A wire network of four cells at flux 3/8 per square

1 2 ·
1 3 4

Equal digits mark the unit squares of one cell, and thin wires follow the cells' outlines. With f = 3/8 flux quanta per square, bound the lowest eigenvalue λ of (−i d/ds − a)², where a is the vector potential along a wire and junctions are Kirchhoff. In a superconductor, λ sets the Little–Parks shift of Tc.

Bounds are rounded outwards (lower ones down, upper ones up). Percentages come from the printed bounds.

From the picture's lower left corner, the junctions are at A(1, 2), B(1, 1), C(2, 1), D(1, 0), E(2, 0). A ring of length P whose flux is δ from an integer costs at least (2πδ/P)². Share out each wire's kinetic energy among rings:

cells enclosed | wires | P | flux | level | share | share×level ≥
1 | AB AD BD | 6 | 3/4 | π²/144 | 1/2 | 0.034
2 | AB AC BC | 4 | 3/8 | 9π²/256 | 1/3 | 0.115
3 | BC BD CE DE | 4 | 3/8 | 9π²/256 | 1/6 | 0.057
4 | CE CE′ | 4 | 3/8 | 9π²/256 | 1/3 | 0.115
3, 4 | BC BD CE′ DE | 6 | 3/4 | π²/144 | 1/3 | 0.022
1, 2, 3 | AC AD CE DE | 8 | 3/2 | π²/64 | 1/2 | 0.077

No wire's shares may exceed 1 in all, and each wire collects share×level from every ring through it. The phase θ is for later.

wire | cells beside it | ℓ | θ = 2πf∫x dy | share used | cost per probability
AB | 1, 2 | 1 | −3π/4 | 5/6 | 0.034 + 0.115 = 0.149
AC | 2 | 2 | −3π/2 | 5/6 | 0.115 + 0.077 = 0.192
AD | 1 | 4 | 0 | 1 | 0.034 + 0.077 = 0.111
BC | 2, 3 | 1 | 0 | 5/6 | 0.115 + 0.057 + 0.022 = 0.194
BD | 1, 3 | 1 | −3π/4 | 1 | 0.034 + 0.057 + 0.022 = 0.113
CE | 3, 4 | 1 | −3π/2 | 1 | 0.057 + 0.115 + 0.077 = 0.249
CE′ | 4 | 3 | −9π/4 | 2/3 | 0.115 + 0.022 = 0.137
DE | 3 | 1 | 0 | 1 | 0.057 + 0.022 + 0.077 = 0.156

The cheapest wire bounds the whole, so λ ≥ 0.111, set by AD. From above, London's trial state has constant modulus. If its phase winds (1, 0, 1, 0) times around the cells, its loop currents 2πj obey Kirchhoff's equations, with lengths as resistances and winding − flux as the source:

6j₁ − j₂ − j₃ = 1 − 3/4
−j₁ + 4j₂ − j₃ = −3/8
−j₁ − j₂ + 4j₃ − j₄ = 1 − 3/8
−j₃ + 4j₄ = −3/8

Thus j ≈ (0.058923, −0.042508, 0.146044, −0.057239), and Σj×(right side) ≈ 0.143413. Times 4π², over the total length 14, this gives λ ≤ 0.4045. The windings (1, 0, 0, 0) give the next-lowest value, 0.4543.

Solving on each wire gives an exact count. The levels below k² number Σ⌊kℓ/π⌋ plus the negative pivots of the Hermitian matrix with diagonal Σ cot kℓ and off-diagonals −Σexp(iθ)/sin kℓ.

Here every kℓ is below π, so only the pivots count.

k | pivots, A to E | count
0.4833 | 2.22, 3.63, 3.29, 0.629, 0.012 | 0
0.4834 | 2.22, 3.63, 3.28, 0.626, −0.0015 | 1

The count gives 0.233578 ≤ λ ≤ 0.233676. The rings reach 48% of that upper bound, and London's exceeds it by 73%.

The three methods at this and other fields:

flux f | rings' bound, best shares | λ | London's bound | windings
1/16 | 0.0173 | 0.0285 to 0.0286 | 0.0288 | (0, 0, 0, 0)
1/8 | 0.0684 | 0.110 to 0.111 | 0.115 | (0, 0, 0, 0)
3/16 | 0.105 | 0.200 to 0.201 | 0.235 | (1, 0, 0, 0)
1/4 | 0.128 | 0.218 to 0.219 | 0.251 | (1, 0, 0, 0)
3/8 | 0.115 | 0.233578 to 0.233676 | 0.405 | (1, 0, 1, 0)
1/2 | 0.154 | 0.196 to 0.197 | 0.404 | (1, 0, 1, 0)